A sum of squares for a Heisenberg magnet on a graph of eight sites and ten bonds

Site i has spin sᵢ and spin vector Sᵢ (ħ = 1). Enclose the lowest eigenvalue E₀ of
  (a) H = 2S₁·S₂ + 2S₁·S₃ + S₂·S₄ + S₃·S₅ + 2S₄·S₅ − S₄·S₆ − S₅·S₆ − S₆·S₇ − S₆·S₈ + 2S₇·S₈, with all spins 1/2
  (b) H = −S₁·S₂ − S₁·S₃ + 3S₂·S₄ + 3S₃·S₅ − S₄·S₅ + S₄·S₆ + S₅·S₆ − S₆·S₇ − S₆·S₈ + S₇·S₈, with all spins 1/2

Bounds are rounded outwards (lower ones down, upper ones up). Percentages come from the rounded numbers as printed.

(a) The aim is to write the energy as a constant plus squares A†A, whose means cannot be negative. Write [i j] for 4Sᵢ·Sⱼ. For spins ½, [i j]² = 3 − 2[i j] and [i j][j k] + [j k][i j] = 2[i k]. H is unchanged by the site permutations (7 8) and (2 3)(4 5). Average the ground state over the group that these generate, and write ≃ between operators that then have equal means. Let K = 4H ≃ 4[1 2] + 2[2 4] + 2[4 5] − 2[4 6] − 2[6 7] + 2[7 8], and take
  A₁ = [6 7] + [6 8]
    A₁² = 6 − 2[6 7] + 2[7 8] − 2[6 8] ≃ 6 − 4[6 7] + 2[7 8]
  A₂ = 5 − 3[2 3] + [2 4] − 2[3 4] + [4 5]
    A₂² = 70 − 52[2 3] + 20[2 4] − 34[3 4] + 8[4 5] − 6[2 3][4 5] + 2[2 5] − 4[3 5] ≃ 70 − 52[2 3] + 16[2 4] − 32[2 5] + 8[4 5] − 6[2 3][4 5]
  A₃ = 10 + 2[1 2] + 2[1 3] + 2[2 3] + [2 4] + [2 5] + [4 5]
    A₃² = 145 + 40[1 2] + 40[1 3] + 40[2 3] + 20[2 4] + 20[2 5] + 20[4 5] + 4[1 4] + 4[1 5] + 4[1 2][4 5] + 4[1 3][2 4] + 4[1 3][2 5] + 4[1 3][4 5] + 4[3 4] + 4[3 5] + 4[2 3][4 5] ≃ 145 + 80[1 2] + 40[2 3] + 24[2 4] + 24[2 5] + 20[4 5] + 8[1 4] + 8[1 2][4 5] + 4[1 3][2 4] + 4[1 2][3 4] + 4[2 3][4 5]
  A₄ = 3 − 4[4 6] − 5[5 6]
    A₄² = 132 − 56[4 6] − 80[5 6] + 40[4 5] ≃ 132 − 136[4 6] + 40[4 5]
  A₅ = [1 2] + [1 3] − [2 4] − [2 5] − [4 5]
    A₅² = 15 − 2[1 2] + 2[2 3] − 2[1 4] − 2[1 5] − 2[1 2][4 5] − 2[1 3] − 2[1 3][2 4] − 2[1 3][2 5] − 2[1 3][4 5] ≃ 15 − 4[1 2] + 2[2 3] − 4[1 4] − 4[1 2][4 5] − 2[1 3][2 4] − 2[1 2][3 4]
Let W = 36A₁² + 3A₂² + 4A₃² + A₄² + 8A₅², and compare it with the energy term by term:
operator | coefficient in W | in 72K
[1 2] | 4·80 + 8·(−4) = 288 | 288
[2 4] | 3·16 + 4·24 = 144 | 144
[4 5] | 3·8 + 4·20 + 40 = 144 | 144
[4 6] | −136 | −144
[6 7] | 36·(−4) = −144 | −144
[7 8] | 36·2 = 72 | 144
[2 3] | 3·(−52) + 4·40 + 8·2 = 20 | 0
[2 5] | 3·(−32) + 4·24 = 0 | 0
[2 3][4 5] | 3·(−6) + 4·4 = −2 | 0
[1 4] | 4·8 + 8·(−4) = 0 | 0
[1 2][4 5] | 4·8 + 8·(−4) = 0 | 0
[1 3][2 4] | 4·4 + 8·(−2) = 0 | 0
[1 2][3 4] | 4·4 + 8·(−2) = 0 | 0
1 | 36·6 + 3·70 + 4·145 + 132 + 8·15 = 1258 | 0
So 72K ≃ W − 1258 − 8[4 6] + 72[7 8] − 20[2 3] + 2[2 3][4 5]. As ⟨W⟩ ≥ 0 and each bracket is −3 or 1, 4E₀ ≥ (−1258 − 8 − 216 − 20 − 6)/72 = −377/18 ≥ −20.9445.

For an upper bound, take the state with
  S₂ + S₃ (spin 1) and S₁ coupled to spin 1/2 up, with scalar product −1 and ⟨S₁ᶻ⟩ = −1/6, ⟨S₂ᶻ⟩ = ⟨S₃ᶻ⟩ = 1/3
  the singlets S₄·S₅ = S₇·S₈ = −3/4
  S₆ᶻ = 1/2
In a group of sites at its largest spin p, Sᵢ acts as sᵢ/p times the group's spin, and an inner bond gives sᵢsⱼ. The moments follow from a rule: if spins p and q are coupled to total spin S with Sᶻ = S, the first has the mean z component [S(S+1) + p(p+1) − q(q+1)]/(2S + 2). A bond between separate factors of the state gives ⟨Sᵢᶻ⟩⟨Sⱼᶻ⟩. This gives ⟨H⟩ = 2·(−1/2) + 2·(−1/2) + 2·(−3/4) + 2·(−3/4) = −5.

Hence −5.2362 ≤ E₀ ≤ −5, a gap of 4.7% of the trial energy's depth below the spectrum's mean (at 0). Numerically (uncertified) E₀ ≈ −5.0678, so the lower bound has 71% of the slack.

(b) Average as before. Let K = 4H ≃ −2[1 2] + 6[2 4] − [4 5] + 2[4 6] − 2[6 7] + [7 8], and take
  A₁ = 3[3 6] + 2[5 6]
    A₁² = 39 − 18[3 6] + 12[3 5] − 8[5 6] ≃ 39 − 18[2 6] + 12[2 4] − 8[4 6]
  A₂ = 10 + [1 5] + 3[3 5] + 2[5 6]
    A₂² = 142 + 18[1 5] + 42[3 5] + 32[5 6] + 6[1 3] + 4[1 6] + 12[3 6] ≃ 142 + 18[1 4] + 42[2 4] + 32[4 6] + 6[1 2] + 4[1 6] + 12[2 6]
  A₃ = [6 7] + [6 8]
    A₃² = 6 − 2[6 7] + 2[7 8] − 2[6 8] ≃ 6 − 4[6 7] + 2[7 8]
  A₄ = 4[1 2] + 3[1 4]
    A₄² = 75 − 32[1 2] + 24[2 4] − 18[1 4]
Let W = 2A₁² + 3A₂² + 20A₃² + 3A₄²:
operator | in W | in 40K
[1 2] | 3·6 + 3·(−32) = −78 | −80
[2 4] | 2·12 + 3·42 + 3·24 = 222 | 240
[4 5] | 0 | −40
[4 6] | 2·(−8) + 3·32 = 80 | 80
[6 7] | 20·(−4) = −80 | −80
[7 8] | 20·2 = 40 | 40
[2 6] | 2·(−18) + 3·12 = 0 | 0
[1 4] | 3·18 + 3·(−18) = 0 | 0
[1 6] | 3·4 = 12 | 0
1 | 2·39 + 3·142 + 20·6 + 3·75 = 849 | 0
So 40K ≃ W − 849 − 2[1 2] + 18[2 4] − 40[4 5] − 12[1 6]. Thus 4E₀ ≥ (−849 − 2 − 54 − 40 − 12)/40 = −23.925.

For an upper bound, take the state with
  the singlets S₂·S₄ = S₃·S₅ = S₇·S₈ = −3/4
  S₁ᶻ = S₆ᶻ = 1/2
This gives ⟨H⟩ = 3·(−3/4) + 3·(−3/4) − 3/4 = −21/4 = −5.25.

Hence −5.9813 ≤ E₀ ≤ −5.25, a gap of 14% of the trial energy's depth below the spectrum's mean (at 0). Numerically E₀ ≈ −5.6506, so the upper bound has 55% of the slack.